Kambe's coupling scheme for a Heisenberg magnet on the complete graph of five sites

Site i has spin sᵢ and spin vector Sᵢ (ħ = 1). Find the lowest eigenvalue E₀, and the fields h at which the magnetization jumps when −hΣᵢ Sᵢᶻ is added, for
  (a) H = S₁·S₂ − S₁·S₃ + S₁·S₄ + S₁·S₅ − S₂·S₃ + S₂·S₄ + S₂·S₅ + S₃·S₄ + S₃·S₅ + 3S₄·S₅, with all spins 1
  (b) H = 4S₁·S₂ + S₁·S₃ + S₁·S₄ + S₁·S₅ + S₂·S₃ + S₂·S₄ + S₂·S₅ + S₃·S₄ + S₃·S₅ + S₄·S₅, with all spins 1/2
  (c) H = 5S₁·S₂ + 4S₁·S₃ + S₁·S₄ + S₁·S₅ + 4S₂·S₃ + S₂·S₄ + S₂·S₅ + S₃·S₄ + S₃·S₅ + 2S₄·S₅, with all spins 1/2
  (d) H = −2S₁·S₂ + 5S₁·S₃ + 3S₁·S₄ + 3S₁·S₅ + 5S₂·S₃ + 3S₂·S₄ + 3S₂·S₅ + 3S₃·S₄ + 3S₃·S₅ + 6S₄·S₅, with all spins 1/2

(a) Let A = S₁ + S₂, B = A + S₃, C = S₄ + S₅, S = B + C. Then
  H = S₁·S₂ − A·S₃ + 3S₄·S₅ + B·C = A² − B² + C² + (1/2)S² − 7.
These squares commute, a group of spin p has the square p(p + 1), and only the triangle rule ties their spins. For each spin of each group, keep the least sum of the terms within it, with the spins of its two parts that reach it:
  For A, spin 0 gives 0; 1 gives 2; 2 gives 6
  For B, spin 0 from (1, 1) gives 2; 1 from (0, 1) gives −2; 2 from (1, 1) gives 2 − 6 = −4; 3 from (2, 1) gives 6 − 12 = −6
  For C, spin 0 gives 0; 1 gives 2; 2 gives 6
  For S, spin 0 from (1, 1) gives −2 + 2 = 0; 1 from (1, 0) gives −2 + 1 = −1; 2 from (2, 0) gives −4 + 3 = −1; 3 from (3, 0) gives −6 + 6 = 0; 4 from (3, 1) gives −6 + 2 + 10 = 6; 5 from (3, 2) gives −6 + 6 + 15 = 15

So E₀ = −1 − 7 = −8, at total spin 1 or 2. Minimizing each square separately would give −19, 138% too low. The slopes of the lower convex hull of the last line are the fields: the magnetization jumps to 3 at h = 1, to 4 at h = 6 and to 5 at h = 9.

(b) With the same groups,
  H = 4S₁·S₂ + A·S₃ + S₄·S₅ + B·C = (3/2)A² + (1/2)S² − 33/8.
The least partial sums are
  For A, spin 0 gives 0; 1 gives 3
  For B, spin 1/2 from (0, 1/2) gives 0; 3/2 from (1, 1/2) gives 3
  For C, spin 0 gives 0; 1 gives 0
  For S, spin 1/2 from (1/2, 0) gives 3/8; 3/2 from (1/2, 1) gives 15/8; 5/2 from (3/2, 1) gives 3 + 35/8 = 59/8

So E₀ = 3/8 − 33/8 = −15/4, at total spin 1/2. Every square is at its own optimum. The magnetization jumps to 3/2 at h = 3/2 and to 5/2 at h = 11/2.

(c) With the same groups,
  H = 5S₁·S₂ + 4A·S₃ + 2S₄·S₅ + B·C = (1/2)A² + (3/2)B² + (1/2)C² + (1/2)S² − 27/4.
The least partial sums are
  For A, spin 0 gives 0; 1 gives 1
  For B, spin 1/2 from (0, 1/2) gives 9/8; 3/2 from (1, 1/2) gives 1 + 45/8 = 53/8
  For C, spin 0 gives 0; 1 gives 1
  For S, spin 1/2 from (1/2, 0) gives 9/8 + 3/8 = 3/2; 3/2 from (1/2, 1) gives 9/8 + 1 + 15/8 = 4; 5/2 from (3/2, 1) gives 53/8 + 1 + 35/8 = 12

So E₀ = 3/2 − 27/4 = −21/4, at total spin 1/2. Every square is at its own optimum. The magnetization jumps to 3/2 at h = 5/2 and to 5/2 at h = 8.

(d) With the same groups,
  H = −2S₁·S₂ + 5A·S₃ + 6S₄·S₅ + 3B·C = −(7/2)A² + B² + (3/2)C² + (3/2)S² − 39/8.
The least partial sums are
  For A, spin 0 gives 0; 1 gives −7
  For B, spin 1/2 from (1, 1/2) gives −7 + 3/4 = −25/4; 3/2 from (1, 1/2) gives −7 + 15/4 = −13/4
  For C, spin 0 gives 0; 1 gives 3
  For S, spin 1/2 from (1/2, 0) gives −25/4 + 9/8 = −41/8; 3/2 from (1/2, 1) gives −25/4 + 3 + 45/8 = 19/8; 5/2 from (3/2, 1) gives −13/4 + 3 + 105/8 = 103/8

So E₀ = −41/8 − 39/8 = −10, at total spin 1/2. Every square is at its own optimum. The magnetization jumps to 3/2 at h = 15/2 and to 5/2 at h = 21/2.